Anticommuting sets for the Ising model in a tilted field on a triangle

Each site has a spin ½ with Pauli matrices X, Y, Z, and a string is a product of these. Enclose the lowest eigenvalue E₀ of
  (a) H = 2Z₁Z₂ + 2Z₁Z₃ + 2Z₂Z₃ − 5X₁ − 5X₂ − 5X₃ − 2Z₁ − 2Z₂ − 2Z₃
  (b) H = −2Z₁Z₂ − 2Z₁Z₃ − 2Z₂Z₃ − 3X₁ − 3X₂ − 3X₃ − Z₁ − Z₂ − Z₃
  (c) H = Z₁Z₂ − Z₁Z₃ − Z₂Z₃ − 5X₁ − 5X₂ − 3X₃ − Z₁ − Z₂ − Z₃

Bounds are rounded outwards (lower ones down, upper ones up). Percentages come from the rounded numbers as printed.

(a) Giving each term its own lowest eigenvalue, E₀ ≥ −27. These terms anticommute:
  Z₁Z₂ with X₁, X₂
  Z₁Z₃ with X₁, X₃
  Z₂Z₃ with X₂, X₃
  X₁ with Z₁
  X₂ with Z₂
  X₃ with Z₃
A sum Σ aP of mutually anticommuting strings squares to Σ a², so it is at least −√(Σ a²). Splitting the terms into such groups,
  −5X₁ − 2Z₁ ≥ −√(25 + 4) = −√29
  −5X₂ − 2Z₂ ≥ −√(25 + 4) = −√29
  −5X₃ − 2Z₃ ≥ −√(25 + 4) = −√29
  2Z₁Z₂ + 2Z₁Z₃ + 2Z₂Z₃ ≥ −6 (term by term)
and E₀ ≥ −6 − 3√29 ≥ −22.1555.

Putting a = ⟨P⟩ gives Σ⟨P⟩² ≤ 1 on any such set. These inequalities can be added with weights, even where the sets overlap. The weighted sets
  1 × {X₁, Z₁}
  1 × {X₂, Z₂}
  1 × {Z₁Z₂, X₁}
  1 × {X₃, Z₃}
  1 × {Z₁Z₃, X₃}
  1 × {Z₂Z₃, X₂}
add up to ⟨Z₁Z₂⟩² + ⟨Z₁Z₃⟩² + ⟨Z₂Z₃⟩² + 2⟨X₁⟩² + 2⟨X₂⟩² + 2⟨X₃⟩² + ⟨Z₁⟩² + ⟨Z₂⟩² + ⟨Z₃⟩² ≤ 6. By Cauchy–Schwarz, with each squared coupling divided by its coefficient in that sum,
  ⟨H⟩² ≤ 6·(4 + 4 + 4 + 25/2 + 25/2 + 25/2 + 4 + 4 + 4) = 369,
so E₀ ≥ −3√41 ≥ −19.2094.

For an upper bound, take the state (unnormalized, with Z = 1 on ↑):
  5|↑↑↑⟩ + 5|↑↑↓⟩ + 5|↑↓↑⟩ + 4|↑↓↓⟩ + 5|↓↑↑⟩ + 4|↓↑↓⟩ + 4|↓↓↑⟩ + 2|↓↓↓⟩ on sites 1, 2 and 3, with ⟨X₁⟩ = ⟨X₂⟩ = ⟨X₃⟩ = 73/76, ⟨Z₁⟩ = ⟨Z₂⟩ = ⟨Z₃⟩ = 15/76, ⟨Z₁Z₂⟩ = ⟨Z₁Z₃⟩ = ⟨Z₂Z₃⟩ = −3/38
This gives ⟨H⟩ = 2·(−3/38) + 2·(−3/38) + 2·(−3/38) − 5·(73/76) − 5·(73/76) − 5·(73/76) − 2·(15/76) − 2·(15/76) − 2·(15/76) = −1221/76 ≤ −16.0657.

Hence −19.2094 ≤ E₀ ≤ −16.0657, a gap of 20% of the trial energy's depth below the spectrum's mean (at 0). Numerically (uncertified) E₀ ≈ −16.1020, so the lower bound has 99% of the slack. In the numerical ground state the sets have Σ⟨P⟩² ≈ 0.95, 0.95, 0.92, 0.95, 0.92, 0.92. Equality in the bound would need, among other things, ⟨Z₁Z₂⟩ ≈ −0.62, ⟨Z₁Z₃⟩ ≈ −0.62 and ⟨Z₂Z₃⟩ ≈ −0.62, where that state has −0.09, −0.09 and −0.09.

(b) Term by term, E₀ ≥ −18. Grouping the terms,
  −3X₁ − 2Z₁Z₂ ≥ −√(9 + 4) = −√13
  −3X₂ − 2Z₂Z₃ ≥ −√(9 + 4) = −√13
  −3X₃ − 2Z₁Z₃ ≥ −√(9 + 4) = −√13
  −Z₁ − Z₂ − Z₃ ≥ −3 (term by term)
and E₀ ≥ −3 − 3√13 ≥ −13.8167.

The weighted sets
  1 × {X₁, Z₁}
  1 × {X₂, Z₂}
  2 × {Z₁Z₂, X₁}
  1 × {X₃, Z₃}
  2 × {Z₁Z₃, X₃}
  2 × {Z₂Z₃, X₂}
add up to 2⟨Z₁Z₂⟩² + 2⟨Z₁Z₃⟩² + 2⟨Z₂Z₃⟩² + 3⟨X₁⟩² + 3⟨X₂⟩² + 3⟨X₃⟩² + ⟨Z₁⟩² + ⟨Z₂⟩² + ⟨Z₃⟩² ≤ 9. By Cauchy–Schwarz,
  ⟨H⟩² ≤ 9·(4/2 + 4/2 + 4/2 + 9/3 + 9/3 + 9/3 + 1 + 1 + 1) = 162,
so E₀ ≥ −9√2 ≥ −12.7280.

For an upper bound, take the state:
  6|↑↑↑⟩ + 2|↑↑↓⟩ + 2|↑↓↑⟩ + |↑↓↓⟩ + 2|↓↑↑⟩ + |↓↑↓⟩ + |↓↓↑⟩ + |↓↓↓⟩ on sites 1, 2 and 3, with ⟨X₁⟩ = ⟨X₂⟩ = ⟨X₃⟩ = 17/26, ⟨Z₁⟩ = ⟨Z₂⟩ = ⟨Z₃⟩ = 19/26, ⟨Z₁Z₂⟩ = ⟨Z₁Z₃⟩ = ⟨Z₂Z₃⟩ = 8/13
This gives ⟨H⟩ = −2·(8/13) − 2·(8/13) − 2·(8/13) − 3·(17/26) − 3·(17/26) − 3·(17/26) − 19/26 − 19/26 − 19/26 = −153/13 ≤ −11.7692.

Hence −12.7280 ≤ E₀ ≤ −11.7692, a gap of 8.1% of the trial energy's depth below the spectrum's mean (at 0). Numerically E₀ ≈ −11.7816, so the lower bound has 99% of the slack. In the ground state the sets have Σ⟨P⟩² ≈ 0.95, 0.95, 0.81, 0.95, 0.81, 0.81. Equality in the bound would need, among other things, ⟨X₁⟩ ≈ 0.71, ⟨X₂⟩ ≈ 0.71 and ⟨X₃⟩ ≈ 0.71, where that state has 0.62, 0.62 and 0.62.

(c) Term by term, E₀ ≥ −19. Grouping the terms,
  −5X₁ − Z₁ ≥ −√(25 + 1) = −√26
  −5X₂ − Z₂ ≥ −√(25 + 1) = −√26
  −3X₃ − Z₃ ≥ −√(9 + 1) = −√10
  Z₁Z₂ − Z₁Z₃ − Z₂Z₃ ≥ −3 (term by term)
and E₀ ≥ −3 − √10 − 2√26 ≥ −16.3604.

The weighted sets
  3 × {X₁, Z₁}
  3 × {X₂, Z₂}
  2 × {Z₁Z₂, X₁}
  1 × {Z₁Z₂, X₂}
  3 × {X₃, Z₃}
  2 × {Z₁Z₃, X₁}
  1 × {Z₁Z₃, X₃}
  3 × {Z₂Z₃, X₂}
add up to 3⟨Z₁Z₂⟩² + 3⟨Z₁Z₃⟩² + 3⟨Z₂Z₃⟩² + 7⟨X₁⟩² + 7⟨X₂⟩² + 4⟨X₃⟩² + 3⟨Z₁⟩² + 3⟨Z₂⟩² + 3⟨Z₃⟩² ≤ 18. By Cauchy–Schwarz,
  ⟨H⟩² ≤ 18·(1/3 + 1/3 + 1/3 + 25/7 + 25/7 + 9/4 + 1/3 + 1/3 + 1/3) = 2871/14,
so E₀ ≥ −14.3204.

For an upper bound, take the state:
  4|↑↑↑⟩ + 2|↑↑↓⟩ + 3|↑↓↑⟩ + 2|↑↓↓⟩ + 3|↓↑↑⟩ + 2|↓↑↓⟩ + 2|↓↓↑⟩ + 2|↓↓↓⟩ on sites 1, 2 and 3, with ⟨X₁⟩ = ⟨X₂⟩ = 26/27, ⟨Z₁⟩ = ⟨Z₂⟩ = ⟨Z₁Z₃⟩ = ⟨Z₂Z₃⟩ = 2/9, ⟨X₃⟩ = 8/9, ⟨Z₃⟩ = 11/27, ⟨Z₁Z₂⟩ = 1/27
This gives ⟨H⟩ = 1/27 − 2/9 − 2/9 − 5·(26/27) − 5·(26/27) − 3·(8/9) − 2/9 − 2/9 − 11/27 = −122/9 ≤ −13.5555.

Hence −14.3204 ≤ E₀ ≤ −13.5555, a gap of 5.6% of the trial energy's depth below the spectrum's mean (at 0). Numerically E₀ ≈ −13.5989, so the lower bound has 94% of the slack. In the ground state the sets have Σ⟨P⟩² ≈ 0.98, 0.98, 0.93, 0.93, 0.98, 0.96, 0.84, 0.96. Equality in the bound would need, among other things, ⟨Z₁Z₂⟩ ≈ −0.42, ⟨Z₁Z₃⟩ ≈ 0.42 and ⟨Z₂Z₃⟩ ≈ 0.42, where that state has −0.02, 0.17 and 0.17.